Slowest relaxation of exchange of quanta between equally spaced levels

N particles react by
A + C ⇌ 2B, k = 4 forward, 3 back
A + D ⇌ B + C, k = 3 forward, 1 back
A + E ⇌ B + D, k = 4 forward, 1 back
A + E ⇌ 2C, k = 9 forward, 1 back
B + D ⇌ 2C, k = 9 forward, 4 back
B + E ⇌ C + D, k = 3 forward, 1 back
C + E ⇌ 2D, k = 4 forward, 3 back
at rates k·nn′/N, or k·n(n − 1)/N for like reactants. Bound the master equation's least nonzero decay rate Δ, over all compositions, as N → ∞.

All bounds are rounded outwards (lower ones down, upper ones up). The percentage width comes from the printed bounds.

Write dp/dt = −Hp/N. Detailed balance holds at A:B:C:D:E = 1:2:3:2:1, so H is similar to a sum of positive terms hᵢⱼ, one for each pair of particles. It conserves n(B) + 2n(C) + 3n(D) + 4n(E). Two particles: H = [[4,−6], [−4,6]] on AC,BB; H = [[3,−1], [−3,1]] on AD,BC; H = [[13,−1,−2], [−4,10,−8], [−9,−9,10]] on AE,BD,CC; H = [[3,−1], [−3,1]] on BE,CD; H = [[4,−6], [−4,6]] on CE,DD; and H = 0 on any other pair. So a pair term has norm 19.

Upper bounds. The fractions obey a′ = −4ac − 3ad − 13ae + 3b² + bc + bd + c², b′ = 8ac + 3ad + 4ae − 6b² − bc − 10bd − 3be + 4c² + cd, c′ = −4ac + 3ad + 18ae + 3b² − bc + 18bd + 3be − 10c² − cd − 4ce + 3d², d′ = −3ad + 4ae + bc − 10bd + 3be + 4c² − cd + 8ce − 6d², e′ = −13ae + bd − 3be + c² + cd − 4ce + 3d². Near an equilibrium, linear observables are eigenfunctions up to an error of order 1/√N, so each nonzero eigenvalue x of the linearized dynamics is at least Δ. Among the species present, its matrix is minus the Jacobian. For absent species it is instead minus the rate matrix of one such particle in that background, which counts as lost when a reaction leaves two of them. A search for equilibria with low x gave these examples. By composition A:B:C:D:E,
1:0:0:0:0 has [[0,0,0,0,0], [0,0,0,0,0], [0,0,4,0,0], [0,0,0,3,0], [0,0,0,0,13]], x²(x − 3)(x − 4)(x − 13) = 0, so Δ ≤ 3.
0:0:0:0:1 has [[13,0,0,0,0], [0,3,0,0,0], [0,0,4,0,0], [0,0,0,0,0], [0,0,0,0,0]], x²(x − 3)(x − 4)(x − 13) = 0, so Δ ≤ 3.
1296:432:108:12:1 has [[481,−2712,4536,3456,16848], [−904,5415,−10812,324,−3888], [378,−2703,7792,−11628,−24192], [32,9,−1292,8460,−7344], [13,−9,−224,−612,18576]]/1849, so Δ ≤ 3.976.
1:2:3:2:1 has [[31,−17,−4,1,13], [−34,50,−32,14,2], [−12,−48,72,−48,−12], [2,14,−32,50,−34], [13,1,−4,−17,31]]/9, x²(x − 6)(3x² − 60x + 256) = 0, so Δ ≤ 6.
1:4:12:16:16 has [[304,−52,−24,−1,13], [−208,268,−116,25,8], [−288,−348,328,−159,18], [−16,100,−212,247,−112], [208,32,24,−112,73]]/49, x²(2401x³ − 59780x² + 464863x − 1132716) = 0, so Δ ≤ 5.061.

Lower bounds. H² sums products of pair terms that coincide (≥ 0), share one particle (T) or are disjoint (R ≥ 0). If T + tR ≥ κH for n particles and some fixed t, averaging over the n-subsets of N particles gives T + tR(n − 3)/(N − 3) ≥ κH(N − 2)/(n − 2). For large N the left side is at most H², so Δ ≥ κ/(n − 2). For n = 3, κ is the least generalized eigenvalue away from the zero mode. On the classes of connected states on which H acts, leaving out repeated spectra:
AAC,ABB: H = [[8,−6], [−8,6]], T = [[32,−24], [−32,24]], κ = 4
AAD,ABC,BBB: H = [[6,−1,0], [−6,5,−18], [0,−4,18]], T = [[18,−7,18], [−42,59,−234], [24,−52,216]], κ² − 15κ + 32 = 0, κ = (15 − √97)/2
AAE,ABD,ACC,BBC: H = [[26,−1,−2,0], [−8,13,−8,−2], [−18,−9,18,−6], [0,−3,−8,8]], T = [[338,−16,−42,14], [−128,67,−64,14], [−378,−72,210,−78], [168,21,−104,50]], 23κ³ − 596κ² + 4213κ − 6460 = 0, κ = 2.114
ABE,ACD,BBD,BCC: H = [[16,−1,−2,−2], [−3,8,−6,−2], [−4,−4,26,−8], [−9,−3,−18,12]], T = [[82,−6,−32,0], [−18,41,−102,22], [−64,−68,440,−136], [0,33,−306,114]], 51κ³ − 1276κ² + 7754κ − 12976 = 0, κ = 2.886
ACE,ADD,BBE,BCD,CCC: H = [[21,−6,−6,−1,−6], [−4,12,0,−1,0], [−4,0,12,−1,0], [−4,−6,−6,12,−24], [−9,0,0,−9,30]], T = [[276,−132,−132,38,−168], [−88,90,30,−16,48], [−88,30,90,−16,48], [152,−96,−96,192,−528], [−252,108,108,−198,600]], (κ − 5)(19κ³ − 700κ² + 6800κ − 15200) = 0, κ = 3.195
So Δ ≥ 2.11.
For n = 4, t = 1, κ is the least generalized eigenvalue away from the zero mode. On the worst classes of connected states on which H acts, leaving out repeated spectra:
AAAC,AABB: H = [[12,−6], [−12,6]], T + R = [[96,−48], [−96,48]], κ = 8
AAAD,AABC,ABBB: H = [[9,−1,0], [−9,9,−18], [0,−8,18]], T + R = [[54,−14,18], [−126,150,−306], [72,−136,288]], κ² − 22κ + 88 = 0, κ = 11 − √33
AAAE,AABD,AACC,ABBC,BBBB: H = [[39,−1,−2,0,0], [−12,16,−8,−2,0], [−27,−9,26,−6,0], [0,−6,−16,12,−36], [0,0,0,−4,36]], T + R = [[1014,−32,−84,14,0], [−384,152,−128,0,72], [−1134,−144,548,−150,216], [504,0,−400,288,−1368], [0,24,64,−152,1080]], 41κ⁴ − 3344κ³ + 93516κ² − 1014112κ + 3246016 = 0, κ = 5.419
AABE,AACD,ABBD,ABCC,BBBC: H = [[29,−1,−2,−2,0], [−3,15,−6,−2,0], [−8,−8,29,−8,−3], [−18,−6,−18,20,−18], [0,0,−3,−8,21]], T + R = [[502,−12,−64,−42,42], [−36,180,−162,−8,54], [−256,−216,634,−184,6], [−378,−24,−414,458,−504], [168,72,6,−224,402]], 172κ⁴ − 11743κ³ + 284191κ² − 2822816κ + 9297088 = 0, κ = 6.591
AACE,AADD,ABBE,ABCD,ACCC,BBBD,BBCC: H = [[38,−6,−6,−1,−6,0,0], [−4,18,0,−1,0,0,0], [−8,0,25,−1,0,−3,−2], [−8,−12,−6,19,−24,−18,−4], [−18,0,0,−9,42,0,−6], [0,0,−4,−4,0,48,−8], [0,0,−9,−3,−12,−27,20]], T + R = [[1130,−264,−312,14,−342,36,52], [−176,252,30,−29,48,18,4], [−416,60,434,−14,96,−132,−24], [112,−348,−84,451,−912,−900,160], [−1026,216,216,−342,1470,324,−276], [64,48,−176,−200,192,1896,−368], [312,36,−108,120,−552,−1242,452]], κ = 7.860
So Δ ≥ 2.62.

Lower bounds on Δ as n grows. Knabe's version uses only the n-particle gap ε and the pair term's norm, and the other columns are κ/(n − 2):
n | largest matrix | gap ε of H ≥ | Knabe (ε − 19)/(n − 2) | t = 0 | t = 1 | t = 100 | seconds
3 | 5 | 6.737 | none | 2.11 | 2.11 | 2.11 | 0.08
4 | 8 | 9.514 | none | 2.50 | 2.62 | 2.62 | 0.1
5 | 12 | 12.32 | none | 8/3 | 8/3 | 8/3 | 0.1
7 | 24 | 18 | none | 2.72 | 2.72 | 2.72 | 0.3
10 | 55 | 26.63 | 0.953 | 2.77 | 2.77 | 2.77 | 0.5
15 | 150 | 41.19 | 1.70 | 2.82 | 2.82 | 2.82 | 2

So 2.82 ≤ Δ ≤ 3, a width of 6.0% of the upper bound. A worst state (uncertified) at n = 15, t = 100 has mean composition 93:1:<1:6:≈0%, against 100:0:0:0:0% for the nearest tied best equilibrium above.